The order of the low levels of H₅³⁺ (twisted bow tie, R = 2 bohr)

Two electrons move in the continuum around fixed nuclei: the equilateral triangles H(1)–H(2)–H(3) and H(1)–H(4)–H(5), of side R, point in opposite directions from H(1), in perpendicular planes, where R = 2. In atomic units Ĥ = h₁ + h₂ + 1/r₁₂, with h = −∇²/2 − 1/r_H(1) − 1/r_H(2) − 1/r_H(3) − 1/r_H(4) − 1/r_H(5). Energies omit the nuclear repulsion, 6·1/2 + 4·1/3.742 ≈ 4.069. The point group is D2d, with H(1) at (0, 0, 0) and H(2) at (0.71, −0.71, 1.73) and the others placed by symmetry. Levels are numbered 1¹A₁, 2¹A₁, … in each sector. How much of their order can be proved?

Bounds are rounded outwards (lower ones down, upper ones up). Gaps come from the printed numbers.

The states of h below −0.6 are counted by the eigenvalues above 1 of its Birman–Schwinger kernel. Expanding that in 1425 Sturmians, with a bound on the rest, shows that eigenvalue number 28 is at most 0.963, so there are only 27: 6×a₁ + 6×b₂ + 6×e + 2×b₁ + a₂. Gaussian orbitals |i⟩ approximate those, and 2×e + a₁ + 2×b₂ + b₁ more allow for correlation. Bounds on their residuals prove h ≥ Σ eᵢ|i⟩⟨i| − 0.6(1 − P), where P projects on all 35. These are the main ones used below, with their radius about the centre of charge, their mean inverse distance from each kind of centre (which shows where they sit) and their e:

orbital | √⟨r²⟩ | ⟨1/r_H(1)⟩ | ⟨1/r_H(2)⟩ | e
1a₁ | 1.50 | 1.04 | 0.54 | −2.5182
1b₂ | 2.11 | 0.56 | 0.60 | −2.1058
1e | 2.25 | 0.53 | 0.52 | −1.6955
2a₁ | 2.33 | 0.80 | 0.53 | −1.6333
2e | 2.6 | 0.46 | 0.44 | −1.3026
3a₁ | 3.0 | 0.43 | 0.35 | −1.1786
2b₂ | 3.4 | 0.36 | 0.34 | −1.0427
3b₂ | 3.5 | 0.39 | 0.35 | −1.0384
1b₁ | 3.2 | 0.37 | 0.32 | −1.0213

Without repulsion a configuration has its bare energy, the sum of its e. A state with an electron outside P is only known to lie above −2.5182 − 0.6 = −3.1182, a ceiling on every bound from these orbitals. Bazley's projection restores part of the repulsion: by Cauchy–Schwarz, 1/r₁₂ is at least the operator that is (Q r₁₂ Q)⁻¹ on a set Q of configurations and 0 elsewhere, so that replacement lowers every level. Here Q holds all 1225 products, and the true Ĥ in the same space gives upper bounds (20 s). Each gap is relative to the level's distance below the one-electron ion at −2.518.

level | leading configuration (uncertified) | its bare energy | lower | upper | gap
1¹A₁ | (1a₁)² 91% | −2.5182 − 2.5182 = −5.0364 | −4.467 | −4.444 | 1.2%
1³B₂ | 1a₁ 1b₂ 98% | −2.5182 − 2.1058 = −4.6240 | −4.248 | −4.241 | 0.41%
1¹B₂ | 1a₁ 1b₂ 94% | −2.5182 − 2.1058 = −4.6240 | −4.057 | −4.024 | 2.2%
1³E | 1a₁ 1e 97% | −2.5182 − 1.6955 = −4.2137 | −3.822 | −3.810 | 0.93%
2¹A₁ | (1b₂)² 73% | −2.1058 − 2.1058 = −4.2116 | −3.796 | −3.771 | 2.0%
1¹E | 1a₁ 1e 86% | −2.5182 − 1.6955 = −4.2137 | −3.762 | −3.739 | 1.9%
1³A₁ | 1a₁ 2a₁ 97% | −2.5182 − 1.6333 = −4.1515 | −3.749 | −3.731 | 1.5%
3¹A₁ | 1a₁ 2a₁ 69% | −2.5182 − 1.6333 = −4.1515 | −3.571 | −3.511 | 6.0%
2³E | 1a₁ 2e 59% | −2.5182 − 1.3026 = −3.8208 | −3.467 | −3.458 | 0.96%
2¹E | 1a₁ 2e 67% | −2.5182 − 1.3026 = −3.8208 | −3.463 | −3.451 | 1.3%
3³E | 1b₂ 1e 59% | −2.1058 − 1.6955 = −3.8013 | −3.420 | −3.405 | 1.7%
2³B₂ | 1b₂ 2a₁ 96% | −2.1058 − 1.6333 = −3.7391 | −3.390 | −3.375 | 1.8%
2³A₁ | 1a₁ 3a₁ 95% | −2.5182 − 1.1786 = −3.6968 | −3.368 | −3.358 | 1.2%
4¹A₁ | 1a₁ 3a₁ 89% | −2.5182 − 1.1786 = −3.6968 | −3.349 | −3.329 | 2.5%
3¹E | 1b₂ 1e 57% | −2.1058 − 1.6955 = −3.8013 | −3.313 | −3.275 | 5.0%
2¹B₂ | 1a₁ 2b₂ 41% | −2.5182 − 1.0427 = −3.5609 | −3.296 | −3.271 | 3.3%
3³B₂ | 1a₁ 2b₂ 51% | −2.5182 − 1.0427 = −3.5609 | −3.271 | −3.262 | 1.2%
4³B₂ | 1a₁ 3b₂ 50% | −2.5182 − 1.0384 = −3.5566 | −3.239 | −3.227 | 1.7%
3¹B₂ | 1a₁ 3b₂ 50% | −2.5182 − 1.0384 = −3.5566 | −3.237 | −3.222 | 2.1%
1¹B₁ | 1a₁ 1b₁ 89% | −2.5182 − 1.0213 = −3.5395 | −3.226 | −3.217 | 1.3%
1³B₁ | 1a₁ 1b₁ 94% | −2.5182 − 1.0213 = −3.5395 | −3.225 | −3.215 | 1.4%
4¹B₂ | 1b₂ 2a₁ 43% | −2.1058 − 1.6333 = −3.7391 | −3.210 | −3.187 | 3.4%

The same calculation puts every other level at −3.153 or above, so exactly 9·1 + 3·2 + 7·3 + 3·6 = 54 states lie lower, counting each level's spin and spatial degeneracy. The proved order is 1¹A₁ < 1³B₂ < 1¹B₂ < 1³E < 2¹A₁ < {1¹E, 1³A₁} < 3¹A₁ < {2³E, 2¹E} < 3³E < 2³B₂ < 2³A₁ < 4¹A₁ < {3¹E, 2¹B₂, 3³B₂} < {4³B₂, 3¹B₂, 1¹B₁, 1³B₁} < 4¹B₂, with chains of overlapping enclosures in braces. Within braces, 3¹E lies below 3³B₂; 4³B₂ lies below 1¹B₁ and 1³B₁. Repulsion puts 4¹A₁ below 3¹E, although 1a₁ 3a₁ starts 0.1045 above 1b₂ 1e.

Separate Temple–Lehmann bounds with correlated Gaussians narrow 1¹A₁ to [−4.4482732, −4.4482354], 1³B₂ to [−4.2423144, −4.2422954] and 1¹B₂ to [−4.0310178, −4.0309569].

Where one configuration makes up at least half of both a triplet and a singlet of the same symmetry, the best of these enclosures test Hund's rule. The means are those of the pure configuration in each spin:

configuration | levels | ⟨r₁₂⟩ | ⟨1/r₁₂⟩ | singlet − triplet | lower level
1a₁ 1b₂ | 1³B₂, 1¹B₂ | 2.85, 1.93 | 0.400, 0.664 | [0.2112776, 0.2113575] | triplet
1a₁ 1e | 1³E, 1¹E | 2.71, 2.32 | 0.424, 0.562 | [0.048, 0.083] | triplet
1a₁ 2a₁ | 1³A₁, 3¹A₁ | 2.62, 2.40 | 0.436, 0.648 | [0.160, 0.238] | triplet
1a₁ 2e | 2³E, 2¹E | 2.86, 2.76 | 0.405, 0.467 | [−0.005, 0.016] | undecided
1b₂ 1e | 3³E, 3¹E | 2.98, 2.73 | 0.388, 0.523 | [0.092, 0.145] | triplet
1a₁ 3a₁ | 2³A₁, 4¹A₁ | 3.20, 3.15 | 0.359, 0.406 | [0.009, 0.039] | triplet
1a₁ 3b₂ | 4³B₂, 3¹B₂ | 3.54, 3.49 | 0.340, 0.390 | [−0.010, 0.017] | undecided
1a₁ 1b₁ | 1³B₁, 1¹B₁ | 3.32, 3.30 | 0.347, 0.365 | [−0.011, 0.008] | undecided